Ground-state bootstrap of two coupled Kerr oscillators with two-photon driving

Bosonic modes a and b have, with no cut-off on the number of quanta,
  H = a†²a² − a†a − 2(a†² + a²) + b†²b² − b†b − 2(b†² + b²) − (a†b + b†a).
Bound its lowest eigenvalue E₀ on both sides.

Bounds, including derived ones, are rounded outwards (lower ones down, upper ones up). Widths and growth factors come from the printed numbers, and keep two significant digits.

Means are taken in a ground state, averaged over (a, b) → (−a, −b), (a, b) → (b, a) and complex conjugation, so they are real. The equations of motion are
  [a, H] = 2a†a² − 4a† − a − b
  [b, H] = 2b†b² − a − 4b† − b
Stationarity, ⟨[O, H]⟩ = 0, gives
  O = a²: 4⟨a†a³⟩ − 8⟨a†a⟩ − 2⟨ab⟩ − 4 = 0
  O = ab: 2⟨a†a²b⟩ + 2⟨b†ab²⟩ − ⟨a²⟩ − 2⟨ab⟩ − 8⟨b†a⟩ − ⟨b²⟩ = 0
  O = b²: 4⟨b†b³⟩ − 2⟨ab⟩ − 8⟨b†b⟩ − 4 = 0
No operator lowers the ground energy, so ⟨O†[H, O]⟩ ≥ 0:
  O = a: −2⟨a†²a²⟩ + 4⟨a²⟩ + ⟨a†a⟩ + ⟨b†a⟩ ≥ 0
  O = a†: 2⟨a†²a²⟩ − 4⟨a²⟩ + 3⟨a†a⟩ − ⟨b†a⟩ − 1 ≥ 0
  O = a†a: 8⟨a²⟩ + ⟨b†a⟩ ≥ 0
  O = a†b: 2⟨a†²b†a²b⟩ − 2⟨a†b†²ab²⟩ + ⟨a†b†a²⟩ − 4⟨b†a²b⟩ + 4⟨a†ab²⟩ + 4⟨a†b†ab⟩ − ⟨b†²ab⟩ − 2⟨b†²b²⟩ + ⟨b†a⟩ + 4⟨b²⟩ ≥ 0

By themselves, squares O†O with O above degree 2 add nothing, since their leading terms can't cancel. They count in the rows that impose both ⟨O†O⟩ ≥ 0 and ⟨O†[H, O]⟩ ≥ 0. The table has the least and greatest ⟨H⟩ that the constraints allow, for all O up to a degree, from exactly checked semidefinite duals. The width between them is relative to 0.217, the best upper bound's gain over the best coherent state, whose energy is about −18.

constraints | free moments | lower | upper | width | seconds
squares only | 15 | −18.308 | none | — | 0.05
both, degree 2 | 21 | −18.306 | −5.351 | 60 | 0.1
both, degree 3 | 44 | −18.242 | −7.999 | 47 | 0.3
both, degree 4 | 78 | −18.2172676 | −7.999 | 47 | 2
both, degree 5 | 125 | −18.217265000 | −7.999 | 47 | 11
both, degree 6 | 187 | −18.217265000 | −7.999 | 47 | 71

A trial state with 30 oscillator states a mode gives E₀ ≤ −18.217264999. With constraints left out at degree 4, each bound's distance from the opposite end of the best interval, [−18.217265000, −18.217264999], grows by the factor in brackets:

restriction | lower | upper
O above degree 2 only annihilates | −18.267 (×19000) | −7.999 (×1.0)
O above degree 2 has at most one creation operator | −18.217339 (×28) | −7.999 (×1.0)
no O above degree 2 mixes modes | −18.2184 (×440) | −7.999 (×1.0)
⟨O†[H, O]⟩ ≥ 0 only to degree 3, stationarity kept | −18.2172676 (×1.0) | −7.999 (×1.0)
⟨O†O⟩ only to degree 3 | −18.2200 (×1100) | −7.999 (×1.0)

With ⟨H⟩ at most the trial state's energy, the constraints bound other means, beside uncertified values.

mean of | certified at degree 4 | an optimum with squares only
a†a | [3.09615, 3.09619] | 3.11
a†²a² | [8.97984, 8.97990] | 8.93
a†² + a² | [5.95372, 5.95375] | 5.94
a†b + b†a | [6.16969, 6.16975] | 6.19
a†b† + ab | [6.14254, 6.14257] | 6.13
a†b†ab | [9.53161, 9.53168] | 9.52

The best coherent state, rounded to a = 1.7 and b = 1.7, gives E₀ ≤ −17.975. The ratio ⟨a†²a²⟩/⟨a†a⟩² is in [0.9367, 0.9368], so the number distribution is narrower than Poisson's. The covariance of a†a and b†b is negative, in [−0.05479, −0.05446].